A parabolic quantum dot with Rashba coupling in a magnetic field

An electron in the continuum plane has H = ½π² + 2r² + ½(σ_xπ_y − σ_yπ_x) + ½σ_z, with π = p + 1.5(−y, x) for a field B = 3, Pauli matrices σ and ħ = m = e = 1. Enclose E, the lowest level with J = L_z + σ_z/2 = 1/2.

Bounds, including intermediate ones, are rounded outwards (lower ones down, upper ones up). Relative gaps and percentages come from the printed numbers.

The Fock–Darwin frequencies are Ω = √(4 + 2.25) = 2.5 and Ω ± B/2 = 4 and 1. With n₊ and n₋ circular quanta, L_z = n₊ − n₋ and the energy is 2.5 + 4n₊ + n₋ + ½σ_z. The coupling raises n₊ while turning ↑ to ↓, with the squared element (0.5·4)²(n₊ + 1)/2.5 = 1.6(n₊ + 1), and raises n₋ while turning ↓ to ↑, with 0.1(n₋ + 1). The sector is a chain with energies aᵢ and bonds bᵢ from i to i + 1:
i | n₊, n₋, spin | aᵢ | bᵢ²
0 | 0, 0, ↑ | 3 | 1.6
1 | 1, 0, ↓ | 6 | 0.1
2 | 1, 1, ↑ | 8 | 3.2
3 | 2, 1, ↓ | 11 | 0.2
4 | 2, 2, ↑ | 13 | 4.8
5 | 3, 2, ↓ | 16 | 0.3
6 | 3, 3, ↑ | 18 | 6.4

Read as a gauge field, the coupling costs 0.25, and the diamagnetic inequality gives H ≥ 2 − 0.25 − 0.5 = 1.25. Completing a square on each mode instead leaves 2.5 + 0.5 − 0.4 for ↑ and 2.5 − 0.5 − 0.1 for ↓, so H ≥ 1.9.

Cutting the chain gives upper bounds. For lower bounds, Cauchy–Schwarz trades each bond b of the tail for shifts −w and −b²/w of its two sites. If the tail then stays above ε, there are at most as many levels below ε as negative pivots dᵢ = aᵢ − ε − bᵢ²/dᵢ₊₁.

Keep 3 sites, with w alternating between 0.38 and 0.02 from b₂ on. Site 3 becomes 11 − 0.02 − 3.2/0.38 ≥ 2.55894, and site 4 becomes 13 − 0.38 − 0.2/0.02 ≥ 2.62000. Every two sites these rise by 0.79 and 0. At ε = 2.53553:
  d₂ = 5.46447 − 0.38 ≈ 5.08447
  d₁ = 3.46447 − 0.1/5.08447 ≈ 3.4448023
  d₀ = 0.46447 − 1.6/3.4448023 ≈ 0.0000021
With no negative pivots, E ≥ 2.53553. The plain cut at ε = 2.53570 has
  d₂ = 5.4643
  d₁ = 3.4643 − 0.1/5.4643 ≈ 3.4459994
  d₀ = 0.4643 − 1.6/3.4459994 ≈ −0.0000065
With one negative pivot, E ≤ 2.53570.

Keep 5 sites, with w alternating between 0.36 and 0.02 from b₄ on. Site 5 becomes 16 − 0.02 − 4.8/0.36 ≥ 2.646666666, and site 6 becomes 18 − 0.36 − 0.3/0.02 ≥ 2.640000000. Every two sites these rise by 0.56 and 0. At ε = 2.535532356:
  d₄ = 10.464467644 − 0.36 ≈ 10.1045
  d₃ = 8.464467644 − 0.2/10.1045 ≈ 8.444674
  d₂ = 5.464467644 − 3.2/8.444674 ≈ 5.0855306
  d₁ = 3.464467644 − 0.1/5.0855306 ≈ 3.4448040124
  d₀ = 0.464467644 − 1.6/3.4448040124 ≈ 0.0000000011
With no negative pivots, E ≥ 2.535532356. The plain cut at ε = 2.535532371 has
  d₄ = 10.464467629
  d₃ = 8.464467629 − 0.2/10.4644676 ≈ 8.445355333
  d₂ = 5.464467629 − 3.2/8.445355333 ≈ 5.0855611326
  d₁ = 3.464467629 − 0.1/5.0855611326 ≈ 3.444804115497
  d₀ = 0.464467629 − 1.6/3.444804115497 ≈ −0.000000000031
With one negative pivot, E ≤ 2.535532371.

In exact arithmetic, with gaps relative to the oscillator energy 2.5:
sites | first w | lower | upper | relative gap | seconds
1 | 0.47 | 2.52 | 3.01 | 0.20 | 0.04
2 | 0.02 | 2.5354 | 2.5379 | 0.0010 | 0.04
3 | 0.38 | 2.53553 | 2.53570 | 6.8e-5 | 0.04
4 | 0.02 | 2.53553235 | 2.53553277 | 1.7e-7 | 0.04
5 | 0.36 | 2.535532356 | 2.535532371 | 6.0e-9 | 0.04

The eigenstate's weights on sites 0 to 4 are about 0.8808, 0.1187, 4.6e-4, 2.1e-5 and 4.0e-8 (uncertified). The unrounded weights of all sites give ⟨σ_z⟩ ≈ 0.762. Second-order perturbation theory from site 0 gives 3 − 1.6/3 ≈ 2.4667, which is below the best lower bound by 2.8% of 2.5.

The lowest level at six values of J:
J | without the coupling | lower | upper
3/2 | 7 | 6.16208 | 6.16209
1/2 | 3 | 2.53553 | 2.53554
−1/2 | 2 | 1.94250 | 1.94251
−3/2 | 3 | 2.88861 | 2.88862
−5/2 | 4 | 3.83773 | 3.83774
−7/2 | 5 | 4.78938 | 4.78939
Of these, J = −1/2 is the lowest. Any other J has n₊ ≥ 2 or n₋ ≥ 4, so its quanta carry at least 4. Completing squares with a share 0.3 of that energy absorbs the coupling, and leaves at least 2.5 + 0.7·4 + min(0.5 − 0.4/0.3, −0.5 − 0.1/0.3) ≥ 4.466, so J = −1/2 is the ground state.